Building the Kantorovich potential of four electrons on 8 sites of a body-centred cubic lattice

A finite lattice model has four electrons, at most one per site. With coordinates in units of 1/√3, the sites are A (2,1,0), B (1,0,1), C (1,2,1), D (0,1,2), E (2,1,2), F (2,3,2), G (1,2,3), H (2,3,4). The Coulomb pair energy 36/r is rounded to w = 36, 31, 22, 19, 18, 14, 14 at squared distances r² = 1, 4/3, 8/3, 11/3, 4, 19/3, 20/3. The mean occupations are ρ = A 0.6, B 0.3, C 0.3, D 0.7, E 0.2, F 0.8, G 0.8, H 0.3. A plan is a mixture of configurations (lists of occupied sites) with these means, and V is the least mean repulsion of any plan. No quantum state with these occupations has less.

The pair energies are
   B  C  D  E  F  G  H
A 36 36 22 31 22 19 14
B    31 36 36 19 22 14
C       36 36 36 31 19
D          31 22 36 18
E             31 36 22
F                36 31
G                   36

Given any potential u on the sites, call a configuration's repulsion minus its sum of u its net energy. If c is the lowest of the 70 net energies, averaging gives V ≥ c + Σ u_i ρ_i. Start from the Hartree potential Σ_{j≠i} w_ij ρ_j, rounded: u = A 80, B 100, C 123, D 93, E 122, F 89, G 99, H 89. The lowest is BCEH, with c = 158 − 100 − 123 − 122 − 89 = −276, so V ≥ −276 + 381.5 = 105.5.

If every lowest configuration has at most k electrons in a set S, but ρ(S) > k, raising u on S by δ gains δ(ρ(S) − k), until a fuller configuration ties. Each step scans many sets for an S with a large gain. It lists the configurations that are lowest, then one that ties with them soonest and its present net energy.
1. S = AFG has ρ = 2.2 but gets none from BCEH. BCGH has 1 there, at 153 − 100 − 123 − 99 − 89 = −258, so δ = 18. Now u = (98, 100, 123, 93, 122, 107, 117, 89), c = −276, V ≥ 145.1.
2. S = DFGH has ρ = 2.6 but gets at most 2 from BCEH, BCGH. ADFG has 3 there, at 157 − 98 − 93 − 107 − 117 = −258, so δ = 18. Now u = (98, 100, 123, 111, 122, 125, 135, 107), c = −312, V ≥ 155.9.
3. S = ABCDE has ρ = 2.1 but gets 2 from ADFG, ADFH, BCGH. CDEH has 3 there, at 162 − 123 − 111 − 122 − 107 = −301, so δ = 11. Now u = (109, 111, 134, 122, 133, 125, 135, 107), c = −334, V ≥ 157.
4. S = ABCEF has ρ = 2.2 but gets 2 from ADFG, ADFH, BCGH, CDEH. ADEF has 3 there, at 159 − 109 − 122 − 133 − 125 = −330, so δ = 4. Now u = (113, 115, 138, 122, 137, 129, 135, 107), c = −342, V ≥ 157.8.
5. S = EFGH has ρ = 2.1 but gets 2 from ADEF, ADFG, ADFH, BCFG, BCGH, CDEH. DEFH has 3 there, at 155 − 122 − 137 − 129 − 107 = −340, so δ = 2. Now u = (113, 115, 138, 122, 139, 131, 137, 109), c = −346, V ≥ 158.

The lowest configurations can now be mixed into ρ, and such a plan attains the bound:
probability | configuration | repulsion | sum of u
0.5 | ADFG | 22 + 22 + 19 + 22 + 36 + 36 = 157 | 503
0.2 | BCGH | 31 + 22 + 14 + 31 + 19 + 36 = 153 | 499
0.1 | ADEF | 22 + 31 + 22 + 31 + 22 + 31 = 159 | 505
0.1 | BCFG | 31 + 19 + 22 + 36 + 31 + 36 = 175 | 521
0.1 | DEFH | 31 + 22 + 18 + 31 + 22 + 31 = 155 | 501
Hence V = 0.5·157 + 0.2·153 + 0.1·159 + 0.1·175 + 0.1·155 = 158, which is 33 below the mean field, Σ_{i<j} w_ij ρ_i ρ_j = 191. Relative to that 33, the gap was 159% initially, 39% after step 1, 3.0% after step 3 and 0.61% after step 4.